Partition function of an Ising spin glass on a 3×6 square grid

Spins σ = ±1 on sites a to r have H = −ΣJσσ′ over 27 bonds.
J = 1: ab, ag, bc, bh, ci, de, dj, ef, ek, gh, hn, ij, io, jk, jp, kq, lr, mn, no, pq, qr
J = −1: cd, fl, gm, hi, kl, op
Bound ln Z at kT = 2.

Bounds are rounded outwards (lower ones down, upper ones up), and the gaps between them come from the printed numbers.

As a trial state, keep only the tree ab, ag, bc, bh, cd, dj, ef, ek, fl, gm, io, jk, jp, lr, mn, no, pq. Correlations multiply along it, with t = tanh(1/2) = 0.4621, so the other bonds' J⟨σσ⟩ are: ci via bagmno, −t⁷; de via jk, t³; gh via ab, t³; hi via bagmno, t⁷; hn via bagm, −t⁵; ij via onmgabcd, t⁹; kl via ef, t³; kq via jp, t³; op via nmgabcdj, −t⁹; qr via pjkefl, −t⁷. Gibbs–Bogoliubov adds (4t³ − t⁵ − t⁷)/T to 18 ln 2 + 17 ln cosh(1/2), so ln Z ≥ 14.703. Retuning the tree's correlations gives 14.810, with ek moving most, to 0.71.

If a random tree contains each bond with probability ρ, then H is the mean of tree models with couplings J/ρ, and convexity bounds ln Z from above. With the two trees
ag, bh, ci, de, dj, ek, fl, gh, gm, hi, ij, jp, kl, lr, mn, no, pq
ab, bc, cd, dj, ef, fl, gh, hn, io, jk, kl, kq, mn, no, op, pq, qr
equally likely, ln Z ≤ 18 ln 2 + 10 ln cosh(1) + 7 ln cosh(1/2) ≤ 17.656. Over all 380,160 spanning trees, ρ is the effective resistance: it runs from about 0.55 on ci to about 0.70 on ab. The unrounded values give 17.385.

Any n sites can hold Σρ ≤ n − 1, and within that limit the best ρ evens out |J|/ρ. The densest part is the whole graph, with Σ|J| = 27 for 17 tree bonds. So ln Z ≤ 18 ln 2 + 17 ln cosh(27/34) ≤ 17.354, whatever the signs.

Splitting Z by the relative signs of some spins merges them into one, which feels the sum of their fields. Each line bounds one branch's ln Z with its own best ρ, after any constant ΣJσσ′/T among the merged spins.
c = j: field b + 2i + k + p; 17 ln 2 + ln cosh(1) + 8 ln cosh(13/16) + 6 ln cosh(3/4) + ln cosh(1/2) ≤ 16.280
c = −j: field b − 2d − k − p; 17 ln 2 + ln cosh(1) + 7 ln cosh(11/14) + 8 ln cosh(3/4) ≤ 16.253
c = j = q: field b + 2i + 2k + 2p + r; 16 ln 2 + 4 ln cosh(1) + 6 ln cosh(5/6) + 4 ln cosh(3/4) + ln cosh(1/2) ≤ 15.858
c = j = −q: field b + 2i − r; 16 ln 2 + ln cosh(1) + 7 ln cosh(11/14) + 3 ln cosh(2/3) + 4 ln cosh(1/2) ≤ 14.597
c = −j = q: field b − 2d + r; 16 ln 2 + ln cosh(1) + 7 ln cosh(5/7) + 5 ln cosh(7/10) + 2 ln cosh(1/2) ≤ 14.553
c = −j = −q: field b − 2d − 2k − 2p − r; 16 ln 2 + 4 ln cosh(1) + 3 ln cosh(5/6) + 8 ln cosh(3/4) ≤ 15.832
The table sums Z over these branches and those of further splits, giving each its own retuned tree for the lower bound. The spins are picked greedily for the upper bound, in an untimed search. Gaps are relative to ln Z − 18 ln 2, which by enumeration is 3.148.
spins merged | ln Z ≥ | ln Z ≤ | gap | time
cj | 14.973 | 16.960 | 63% | 0.2 s
cjq | 15.123 | 16.786 | 53% | 0.3 s
cjql | 15.190 | 16.608 | 45% | 0.5 s
cjqlh | 15.298 | 16.434 | 36% | 0.9 s
cjqlho | 15.453 | 16.000 | 17% | 1 s
cjqlhoe | 15.544 | 15.818 | 8.7% | 2 s
cjqlhoem | 15.611 | 15.648 | 1.2% | 2 s

Of ten rings of 4 bonds, bcih, cdji, ghnm, hion, ijpo and klrq are frustrated. Enumeration gives the levels −19 (×26), −17 (×134), −15 (×526), −13 (×1714), … and ln Z = 15.625. Bethe's choice ρ = 1 gives 15.720, which the bounds already show to be too high. At other temperatures, without branching, ln Z is bounded as follows.
T | tree ≥ | exact | reweighted ≤
8 | 12.61 | 12.69 | 12.81
4 | 13.01 | 13.30 | 13.79
1 | 22.10 | 23.09 | 28.39
1/2 | 40.77 | 41.35 | 54.73